A moment hierarchy for Mn₂₀ as a tube of 4 stacked pentagons

All 20 sites are Mn²⁺ (s = 5/2). H = Σ J Sᵢ·Sⱼ over 35 bonds (model values, cm⁻¹):
J = 6 on 1–6, 2–7, 3–8, 4–9, 5–10, 6–11, 7–12, 8–13, 9–14, 10–15, 11–16, 12–17, 13–18, 14–19, 15–20
J = 1 on the path 1–2–…–5, the path 6–7–…–10, the path 11–12–…–15, the path 16–17–…–20, 1–5, 6–10, 11–15, 16–20
It has 3.7×10¹⁵ states and 20 site symmetries. Enclose its ground-state energy E₀.

Bounds are rounded outwards (lower ones down, upper ones up). Gaps and percentages come from the printed bounds.

Luttinger–Tisza. As a matrix, J + diag(μ) ⪰ 0 for μ = 7.62 on {1…5,16…20} and 13.62 on {6…15}. Then H + ½Σ μSᵢ² is a sum of squares, and E₀ ≥ −½Σ μ s(s+1) = −½(10×7.62×8.75 + 10×13.62×8.75) ≥ −929.25. With s² instead, unentangled states have ⟨H⟩ ≥ −663.75.

Or split H into solvable pieces and their symmetry images, and add up the minima. S(A) sums the spins on the sites A:
  S(1,7)·S(2,6) ≥ −5×(5 + 1) = −30 [10 images]
  3 S₆·S(1,11) ≥ −3×(5/2)×(5 + 1) = −45 [10 images]
  S₁·S₆ ≥ −(5/2)×(5/2 + 1) = −8.75; likewise S₂·S₇, S₃·S₈, S₄·S₉, S₅·S₁₀, S₁₁·S₁₆, S₁₂·S₁₇, S₁₃·S₁₈, S₁₄·S₁₉ and S₁₅·S₂₀
Pairs in several pieces get their full J: 3 + 3×1 = 6 on 1–6; 2×3 = 6 on 6–11 (and pairs equivalent by symmetry). So E₀ ≥ −10×30 − 10×45 − 10×8.75 = −837.5. Luttinger–Tisza's optimum would make 3 S₆·S(1,11) ≈ −52.5, below its minimum.

Matrix-product states of spin 0 keeping 10, 30, 100 and 300 multiplets (100 s) certify E₀ ≤ −749.16, −754.86, −756.00 and −756.09. From below, minimize ⟨H⟩ over moments that obey ⟨O†O⟩ ≥ 0 for O in a growing span of operators, and two commutator conditions that any ground state meets. Quadratics are Sᵢ·Sⱼ, Sᵢ×Sⱼ and the symmetric traceless tensors SᵢᵃSⱼᵇ (also with i = j). Gaps are relative to the best trial energy, −756.09:
  the identity and the 20 spins, which is Luttinger–Tisza with the best μ (16 moments, <0.1 s): E₀ ≥ −929.08, gap 23%
  + quadratics on the 35 bonds (177 moments, 0.1 s): E₀ ≥ −763.74, gap 1.0%
  + quadratics on 95 pairs within distance 2 (645 moments, 0.7 s): E₀ ≥ −761.13, gap 0.67%
  + quadratics on all 190 pairs (1015 moments, 4 s): E₀ ≥ −760.25, gap 0.55%
  + ⟨[H, Sᵢ·Sⱼ×Sₖ]⟩ = 0 (1015 moments, 4 s): E₀ ≥ −760.20, gap 0.54%
  + ⟨[O†, [H, O]]⟩ ≥ 0 (1015 moments, 11 s): E₀ ≥ −759.46, gap 0.45%
  + Sᵢ(Sⱼ·Sₖ) and Sᵢ·Sⱼ×Sₖ on connected sites (4157 moments, 49 s): E₀ ≥ −757.09, gap 0.13%
So −37.855 ≤ E₀/20 ≤ −37.804. Entanglement gains at least −663.75 + 756.09 = 92.34 cm⁻¹, and the enclosure's width, 1, is 1.1% of that.

The quadratics gain 168.83 in reaching −760.25. That bound falls to −770.56 (6% of the gain lost) without Sᵢ·Sⱼ, falls to −879.65 (71% of the gain lost) without Sᵢ×Sⱼ and barely changes without the tensors.

Uncertified mean ⟨Sᵢ·Sⱼ⟩ in the last relaxation (trial state in brackets), for 125 of the 190 pairs:
  distance 1: −4.98 (−4.93) on 10 pairs like 1–2, −7.60 (−7.59) on 10 pairs like 1–6, −4.37 (−4.34) on 10 pairs like 6–7, −6.92 (−6.92) on 5 pairs like 6–11
  distance 2: 1.67 (1.64) on 10 pairs like 1–3, 4.47 (4.43) on 20 pairs like 1–7, 5.98 (5.98) on 10 pairs like 1–11
  distance 3: −1.60 (−1.58) on 20 pairs like 1–8
  distance 4: 1.57 (1.55) on 20 pairs like 1–13
  distance 5: −1.67 (−1.65) on 10 pairs like 1–18
The pieces' gap of 11% arises as the trial state's unrounded correlations give S(1,7)·S(2,6) ≈ −24.5 against −30, 3 S₆·S(1,11) ≈ −43.6 against −45 and S₁·S₆ ≈ −7.6 against −8.75.

With ⟨H⟩ at most the trial energy, quadratics and commutators certify that in any ground state ⟨Sᵢ·Sⱼ⟩, averaged over the 10 pairs like 6–7, is in [−4.6, −4.02], out of [−8.75, 6.25]. Likewise S(S+1) ≤ 7.9, so the total spin is at most 2.